Stark shift of 2,2,2-trichloroethanol at 50 kV/cm

Treat 2,2,2-trichloroethanol (SMILES OCC(Cl)(Cl)Cl), with the dihedral C–C–O–H near 60°, as a rigid rotor with principal axes a, b and c, ignoring nuclear spin and any torsion or inversion (whose tunnelling can average away a component of a real dipole). Its calculated dipole (B3LYP/def2-SVPD) is 0.03 D along the a axis, 1 D along the b axis and 0.75 D along the c axis. With no angular momentum about the field, a state is a function of the field's direction n = (x, y, z) in the frame (a, b, c). In GHz, with its rounded rotational constants, a coupling of 0.5034 per D·kV/cm and L = −i n×∇ on the unit sphere,

H = 1.88 L_x² + 1.56 L_y² + 1.4 L_z² − 0.8x − 25.2y − 18.9z.

Bound its lowest eigenvalue E, and how well 50 kV/cm orients the dipole. All claims are about this model, not about experiment.

Bounds, including derived ones and any figure marked "at least", are rounded outwards (lower ones down, upper ones up), and the field term's minimum is rounded down. Gaps and percentages come from the printed bounds.

The field term alone gives E ≥ −31.5102. To use the kinetic energy, take Barta's bound E ≥ min Hψ/ψ with ψ = exp(k·n). The linear part of this local energy is (2.96k_x − 0.8)x + (3.28k_y − 25.2)y + (3.44k_z − 18.9)z, and the rest is −1.88(n×k)_x² − 1.56(n×k)_y² − 1.4(n×k)_z². Cancelling the linear part, with k ≈ (0.27, 7.68, 5.49), proves E ≥ −168, worse than before. The better choice k = (0.07, 2.14, 1.583) has

Hψ/ψ ≈ −0.5928x − 18.1808y − 13.4545z − 10.3206x² + 0.4194xy + 0.3457xz − 4.7179y² + 12.7375yz − 8.6173z².

Add 13.333(x² + y² + z² − 1), which is zero, and complete the squares:

3.012(x + 0.06962y + 0.05738z − 0.09839)² + 8.6(y + 0.7391z − 1.055)² + 0.007495(z − 0.891)² − 22.9328.

Done in exact fractions, this gives E ≥ −22.933.

From above, k = (0.08, 2.47, 1.82) has |⟨n⟩| = coth 2|k| − 1/(2|k|) = 0.8370979, with |k| = 3.069153, and energy (0.8370979/3.069153)(1.48·0.08² + 1.64·2.47² + 1.72·1.82² − 0.8·0.08 − 25.2·2.47 − 18.9·1.82). Hence E ≤ −22.090.

For a convergent ladder, keep the spherical harmonics up to J, and within the rest replace the field term by its minimum, about −31.5102. That lowers H and leaves only shell J + 1 coupled; higher shells lie above 1.4(J + 2)(J + 3) − 31.5102. At J = 0 the coupled levels solve E = −0.8²/[3(−28.55 − E)] − 25.2²/[3(−28.23 − E)] − 18.9²/[3(−28.07 − E)], and the bound is the least of all these.

J | lower | Ritz (upper) | gap/|E| | time
0 | −38 | 0 | 172% | 4 ms
1 | −33 | −16 | 77% | 4 ms
2 | −25.5 | −20.9 | 21% | 8 ms
3 | −22.38 | −21.96 | 1.9% | 9 ms
4 | −22.131 | −22.109 | 0.099% | 20 ms
5 | −22.12097 | −22.12019 | 0.0035% | 7 ms
6 | −22.120701 | −22.120681 | 9.0×10⁻⁵% | 10 ms
7 | −22.120696 | −22.120695 | 4.5×10⁻⁶% | 10 ms

So the exponentials miss E by 3.7% from below and 0.14% from above, and the ladder passes them at J = 3 and J = 4. Second-order perturbation theory, −(0.8²/2.96 + 25.2²/3.28 + 18.9²/3.44)/3 = −99.2, is too low by at least 77. Harmonic libration about the field, with quanta 9.584 and 10.88, gives half their sum less 31.5102, or −21.28, too high by at least 0.84. Taken alone, the dipole along a gives [−0.070835, −0.070834], the dipole along b gives [−16.962, −16.961] and the dipole along c gives [−11.729, −11.728]; their sum is too low by at least 6.6.

E is concave in the field, and its slope against the relative field is −√(0.8² + 25.2² + 18.9²)⟨cos⟩, for the angle between dipole and field. At 49.5 and 50.5 kV/cm it is at least −21.85702 and −22.38464, against at most −22.12069 midway. So (−21.85702 + 22.12069)/0.01 ≤ √(0.8² + 25.2² + 18.9²)⟨cos⟩ ≤ (−22.12069 + 22.38464)/0.01, and for 2,2,2-trichloroethanol ⟨cos⟩ lies in [0.83677, 0.83767]. The last Ritz state has ⟨n⟩ = (0.022, 0.673, 0.497), uncertified, for a dipole along (0.025, 0.8, 0.6). The next eigenvalue of this H, 2.96 above E without a field, lies in [−12.59371, −12.59370] by the last row's matrices, which is 9.52698 to 9.52700 above it.

Gaps and ratios use the printed bounds unless stated. Intermediate decimals and uncertified values are each rounded from full precision. The comparisons with E use the table's best bounds, which are tighter than the worked exponentials'.